Boundary terms in a cluster bound for the infinite-U Hubbard model on the sawtooth chain at n = 1/2

Spin-½ electrons move on an infinite one-dimensional lattice with sites A and B in each cell, and the operators c are projected so that no site is doubly occupied. Each cell's bonds, with the far end's cell offset in brackets, are of two types:
  α (base): A–A(1), with t = 1
  β (teeth): A–B, B–A(1), with t = 1.5
Coordination numbers are 4 for A, and 2 for B.

  H = −Σ_bonds t T_ij,

with T_ij = Σ_σ (c†_iσ c_jσ + h.c.) and n_i = n_i↑ + n_i↓. There are n = 1/2 electrons per site, or 1 per cell, and e is the ground-state energy per site.

Take the cluster A0 A1 B1 A2 B2, with sites numbered 1 to 5 in that order. Sites are named by position, so B1 is site B of cell 1. Which equalities between the means of equivalent operators raise its lower bound on e most, once the weights of H's own terms are optimized?

Bounds are rounded outwards (lower ones down, upper ones up). Gaps and percentages come from the printed numbers.

Averaging a ground state over the lattice's symmetries keeps its energy and gives equivalent terms equal means. So if a cluster operator h has the same total coefficient, for each type of term, as one cell of H − μ Σ n_i, then 2e − μ = ⟨h⟩, which is at least the lowest level λ of h over all sectors of particle number and Sᶻ. Each bound has its own best μ, and a cluster's means refer to a mixture of the lowest states of h with the right density. The cluster has the bonds α 12 24, β 23 34 45. Equal weights give
  h = −0.5(T_12 + T_24) − (T_23 + T_34 + T_45) − μ[(1/3)(n_1 + n_2 + n_4) + 0.5(n_3 + n_5)],
and e ≥ −1.2980 at μ ≈ 0.06. The largest sector has 30 states. Some of the means that should agree are (uncertified)
  T_12 0.495, T_24 0.474;
  T_23 0.748, T_34 0.564, T_45 0.799;
  n_1 0.520, n_2 0.496, n_4 0.496.
The optimized weights, at μ = 0.13, round to
  h = −0.42 T_12 − 0.58 T_24 − 0.96 T_23 − 1.31 T_34 − 0.73 T_45 − 0.01 n_1 − 0.06 n_2 − 0.06 n_4 − 0.07 n_3 − 0.06 n_5.
With 0, 1, 2, … electrons the lowest levels are about 0.00, −2.11, −2.690, −2.690, −2.24, −0.26. The proved minimum gives e ≥ [−2.6899 + 0.13]/2 ≥ −1.2800. A separate certificate, not shown, has less rounded coefficients, and its own minimum over all particle numbers gives −1.2799.

Upper bounds come from trial states. Uncorrelated sites, filled at random, have energy 0. A Fermi sea with one fixed spin direction on each site (a net spin of 0.25 per site) gives e ≤ −1.0514. Matrix-product states of bond dimension 16, 40 and 100 give e ≤ −1.1313, −1.1327 and −1.1329. A gap is the distance from a lower bound to −1.1329, relative to the energy 1.1329 gained over the uncorrelated sites.

If operators F and G are equivalent in the lattice, a multiple of F − G may be added to h, and the best one forces ⟨F⟩ = ⟨G⟩. We write S_i for the spin at i and S_ij = ½ c†_i σ c_j + h.c. (σ being the Pauli matrices). For the five types of operator whose means disagree most, among simple ones on up to three orbitals, imposing just the most violated relation gives
  T_25 − T_13, with mean 0.236: e ≥ −1.2739;
  n_4 T_25 − n_2 T_13, with mean 0.151: e ≥ −1.2756;
  S_1·S_23 − S_2·S_45, with mean 0.118: e ≥ −1.2758;
  S_1·S_2 − S_2·S_4, with mean 0.111: e ≥ −1.2689;
  S_2·S_13 − S_4·S_25, with mean 0.075: e ≥ −1.2709.
Each step below makes such trials and keeps the best, reoptimizing all coefficients. An arrow is a translation, and ~ another symmetry.
step | F | G | their sites | ⟨F⟩, ⟨G⟩ before | both after | lower bound | its rise as a share of the starting gap
1 | S_1·S_2 | S_2·S_4 | A0 A1 → A1 A2 | −0.036, −0.147 | −0.113 | −1.2689 | 7.5%
2 | S_2·S_5 | S_1·S_3 | A1 B2 → A0 B1 | −0.055, −0.102 | −0.067 | −1.2645 | 3.0%
3 | S_2·S_13 | S_4·S_25 | A1 A0 B1 → A2 A1 B2 | −0.146, −0.181 | −0.169 | −1.2616 | 2.0%
4 | S_4·S_5 | S_3·S_4 | A2 B2 ~ B1 A2 | −0.079, −0.113 | −0.104 | −1.2563 | 3.6%
5 | T_25 | T_13 | A1 B2 → A0 B1 | 0.446, 0.401 | 0.432 | −1.2553 | 0.7%
6 | S_4·S_5 | S_2·S_3 | A2 B2 → A1 B1 | −0.101, −0.113 | −0.106 | −1.2509 | 3.0%
7 | S_2·S_34 | S_4·S_23 | A1 B1 A2 ~ A2 A1 B1 | −0.190, −0.199 | −0.195 | −1.2498 | 0.7%
8 | n_2 n_3 | n_4 n_5 | A1 B1 → A2 B2 | 0.168, 0.161 | 0.164 | −1.2483 | 1.0%
9 | n_2 T_13 | n_4 T_25 | A1 A0 B1 → A2 A1 B2 | 0.196, 0.176 | 0.182 | −1.2467 | 1.1%
10 | S_5·S_34 | S_3·S_45 | B2 B1 A2 ~ B1 A2 B2 | −0.209, −0.216 | −0.210 | −1.2458 | 0.6%
11 | S_1·S_24 | S_4·S_12 | A0 A1 A2 ~ A2 A0 A1 | −0.095, −0.102 | −0.099 | −1.2454 | 0.3%
12 | n_1 n_2 | n_2 n_4 | A0 A1 → A1 A2 | 0.207, 0.199 | 0.198 | −1.2450 | 0.3%

At step 6 the largest mismatch, 0.020 between n_2 T_13 and n_4 T_25, would have gained 0.0020, against 0.0044 for the one kept.

Optimizing the weights of H's terms imposes 6 relations and gives −1.2799. Whole families add to that:
family | more relations | lower bound | share of that gap closed
+ S_k·S_ij | 6 | −1.2572 | 15%
+ S_i·S_j | 4 | −1.2617 | 12%
+ n_i n_j | 4 | −1.2648 | 10%
+ n_k S_i·S_j | 6 | −1.2702 | 6.6%
+ T_ij | 1 | −1.2739 | 4.1%
+ n_k T_ij | 6 | −1.2748 | 3.5%
+ n_k n_i n_j | 1 | −1.2796 | 0.2%
+ the families on up to two orbitals together | 9 | −1.2509 | 20%
+ the families on up to three orbitals together | 28 | −1.2427 | 25%
The single families' largest mismatches at the optimized weights are S_1·S_23 −0.093 against S_2·S_45 −0.211; S_1·S_2 −0.036 against S_2·S_4 −0.147; n_1 n_3 0.241 against n_2 n_5 0.198; n_4 S_1·S_2 −0.010 against n_1 S_2·S_4 −0.051; T_25 0.506 against T_13 0.270; n_4 T_25 0.231 against n_2 T_13 0.080; n_1 n_2 n_3 0.036 against n_2 n_4 n_5 0.032.
The last row took 0.2 s from a warm start, and the twelve chosen relations reach 94% of its gain over their starting point.

The gap 0.1098 of the best bound splits among the terms of H by the difference of their uncertified means:
term | coefficient per site | mean in the bound | in the best trial state | part of the gap
T_ij on α bonds | −0.5 | 0.5419 | 0.4110 | 0.0655
T_ij on β bonds | −1.5 | 0.6478 | 0.6183 | 0.0443

Result: −1.2427 ≤ e ≤ −1.1329, a gap of 9.7%. The lower bound comes from adding the families on up to three orbitals together, by a separate certificate that is not shown. The best mean-field energy found, −1.0514, is too high by 0.0815 to 0.1913.